Frustrating spins 2 on a triangle with a dangling site

All 4 sites have spin s = 2. H = Σ J Sᵢ·Sⱼ over 4 bonds:
J = 2 on 3–4
J = −1 on 1–2, 1–3
J = x on 2–3
As x rises from 0, bound the first point x* at which the ground state's total spin changes.

Bounds are rounded outwards (lower ones down, upper ones up), and the intercepts and slopes of the states' lines are rounded up.

Write H = A + xB. For x ≤ 0, Lieb–Mattis applies to the sublattices {1,2,3} and {4}, of spins 3×2 = 6 and 2, so S = 4. Let E be the lowest energy with S = 4, and F that of the other 8 sectors. Certified diagonalization (<0.1 s) gives, at x = 0:
S | multiplets | energy ≥ | slope ⟨B⟩ ≤
0 | 5 | −9.222 | −4.464
1 | 12 | −10.395 | −3.812
2 | 16 | −12.565 | −2.626
3 | 17 | −15.460 | −0.604
4 | 15 | −18.576 | 3.191
5 | 10 | −16.304 | 2.667
6 | 6 | −12.652 | 2.758
7 | 3 | −7.267 | 3.273
The one sector left out has energy ≥ −0.001.

Split B into solvable pieces:
  S₂·S₃ ≥ −2×(2 + 1) = −6
So B ≥ −6. By Weyl, F ≥ −16.304 − 6x while E's state at x = 0 gives E ≤ −18.575 + 3.191x, so x* ≥ 2.271/9.191 ≥ 0.247.

E and F are concave, so they lie above their chords and below their states' lines ⟨A⟩ + x⟨B⟩. The spin holds while one of E's lines is under F's chords, and has changed once one of F's lines is under E's chords.
x = 2: E ≥ −21.155 with line −12.195 − 4.479x, and F ≥ −21.017 (S = 3) with line −12.06 − 4.477x.
  −18.575 + 3.191x minus F's chord is −2.271 at 0 and 8.824 at 2, so x* ≥ 2×2.271/11.095 ≥ 0.40.
x = 1: E ≥ −17.441 with line −15.209 − 2.23x, and F ≥ −17.165 (S = 3) with line −14.226 − 2.937x.
  −18.575 + 3.191x minus F's chord is −2.271 at 0 and 1.781 at 1, so x* ≥ 1×2.271/4.052 ≥ 0.56.
x = 0.5: E ≥ −17.277 with line −18.087 + 1.621x, and F ≥ −16.017 (S = 3) with line −15.186 − 1.659x.
  [0.5, 1] is safe: at worst, at 1, −17.439 < −17.165.
  −15.209 − 2.23x minus F's chord is −0.274 at 1 and 1.348 at 2, so x* ≥ 1 + 1×0.274/1.622 ≥ 1.16.
x = 1.5: E ≥ −19.048 with line −13.237 − 3.873x, and F ≥ −18.902 (S = 3) with line −13.011 − 3.926x.
  [1, 1.5] is safe: at worst, where two of E's lines meet at 1.972/1.643, −17.885 < −17.861.
  [1.5, 2] is safe: at worst, where two of E's lines meet at 1.042/0.606, −19.896 < −19.831.

So S = 4 for every x up to 2, and x* is larger, if it exists. Classical spins start to cant near 0.500. Further diagonalization finds a ground state with S = 4 at x = 3, 5 and 10.